A screened interlayer exciton

For layers 0.5 apart with screening length r₀ = 1, the attraction is modelled as v = ∫₀^∞ e^(−t) dt/√(r² + 0.25 + t²). In excitonic units the relative motion in the continuum plane has H = −½∇² + V, with V = −v. Enclose E, the lowest level with angular momentum m = 2.

Bounds are rounded outwards (lower ones down, upper ones up), and coefficients so as to lower each tangent and raise the parabola. Gaps and percentages come from the printed numbers.

On radial functions, with measure r dr, H = −½(d²/dr² + (1/r)d/dr) + 2/r² + V. Near 0, v ≈ 1.184, and far out v ≈ 1/r − 1.125/r³. Since V ≥ −1/r, the Coulomb level with no nodes, n = 5/2, gives E ≥ −1²/(2·2.5²) = −2/25. V is convex in 1/r, so it lies above its tangent at r = 6.7, −0.0058 − 0.9396/r. Hence E ≥ −0.0058 − 0.9396²/(2·2.5²) ≥ −0.0765. V is concave in r², so it lies below the parabola −0.1549 + 0.000564r² that touches at r = 9.5. Its frequency is ω = √0.001128, so E ≤ −0.1549 + 3ω ≤ −0.0541.

The positive function ψ = r² (r + 0.68)^(0.1292) exp(−0.38r) has
  Hψ/ψ = V − 0.0722 + 0.475/r + 0.524096/(r + 0.68) + 0.05625368/(r + 0.68)².
Interval arithmetic shows that this exceeds −0.0763 everywhere, so by Barta's theorem E does too.
Some values, each from the unrounded v:
r | r·v | V | tangent | parabola | Hψ/ψ
0.2 | 0.227 | −1.13 | −4.70 | −0.155 | 1.84
0.8 | 0.629 | −0.786 | −1.18 | −0.155 | 0.115
2 | 0.859 | −0.430 | −0.476 | −0.153 | −0.0608
4 | 0.948 | −0.237 | −0.241 | −0.146 | −0.0759
6 | 0.974 | −0.162 | −0.162 | −0.135 | −0.0756
8 | 0.984 | −0.123 | −0.123 | −0.119 | −0.0747
10 | 0.990 | −0.0990 | −0.0998 | −0.0985 | −0.0741
20 | 0.997 | −0.0499 | −0.0528 | 0.0707 | −0.0728
40 | 0.999 | −0.0250 | −0.0293 | 0.748 | −0.0724

Temple's E ≥ ⟨H⟩ − variance/(ρ − ⟨H⟩) needs a floor ρ under all but one level of m = 2. The tangent at r = 13, with n = 7/2, gives −0.00094 − 0.9815²/(2·3.5²) ≥ −0.04027. That is used as ρ. The trial φ = r² (1 + 0.5r)exp(−0.5r) has Hφ = r² (0.75 − 0.0625r)exp(−0.5r) + Vφ, so ⟨H⟩ ≈ 0.07500 − 0.14903 = −0.07403, the first term being kinetic, with variance 5.57e-5. Subtracting 5.57e-5/0.0338 gives E ≥ −0.0757.

Lehmann's and Ritz's bounds from r² (1 + αr)exp(−αr), with a geometric sequence of α chosen afresh in each row. The moments (uncertified) are Ritz's, and the variance is that of the mixture with the highest Temple bound. Gaps are relative to the binding at the best upper bound.
functions | first α | ratio | ⟨r⟩ | ⟨v⟩ | variance | lower | upper | gap/binding | seconds, given the α
1 | 0.5 | – | 7.54 | 0.149 | 5.6e-5 | −0.0757 | −0.0740 | 0.023 | 0.005
2 | 0.46 | 2 | 7.98 | 0.143 | 2.1e-6 | −0.074567 | −0.074506 | 8.2e-4 | 0.005
3 | 0.46 | 1.3 | 8.07 | 0.142 | 1.6e-6 | −0.074569 | −0.074527 | 5.6e-4 | 0.006
5 | 0.4 | 1.3 | 8.12 | 0.141 | 8.6e-8 | −0.07454369 | −0.07454296 | 9.8e-6 | 0.008
8 | 0.3 | 1.3 | 8.12 | 0.141 | 1.6e-9 | −0.074543130 | −0.074543085 | 6.0e-7 | 0.01

So −0.074543130 ≤ E ≤ −0.074543085. Half of the variance comes from r < 4.3 with one function, and from r < 0.95 with 8. Relative to the binding energy, the earlier lower bounds fall short of the best upper one by 7.3% (Coulomb), 2.6% (tangent) and 2.4% (Barta).

Some low levels:
m, level | tangent | parabola | lower | upper
0, 1 | −0.593 | −0.313 | −0.436789 | −0.436788
1, 1 | −0.1819 | −0.1138 | −0.166059 | −0.166058
0, 2 | −0.1819 | −0.0541 | −0.120280 | −0.120277
2, 1 | −0.0765 | −0.0541 | −0.074544 | −0.074543
1, 2 | −0.0765 | −0.0308 | −0.067691 | −0.067686
0, 3 | −0.0765 | −0.01992 | −0.054583 | −0.054582
So 2p lies at least 0.0457 below 2s, with which 1/r makes it degenerate. The first two s levels' upper bounds give binding energies in the ratio 3.6, against 9 for 1/r.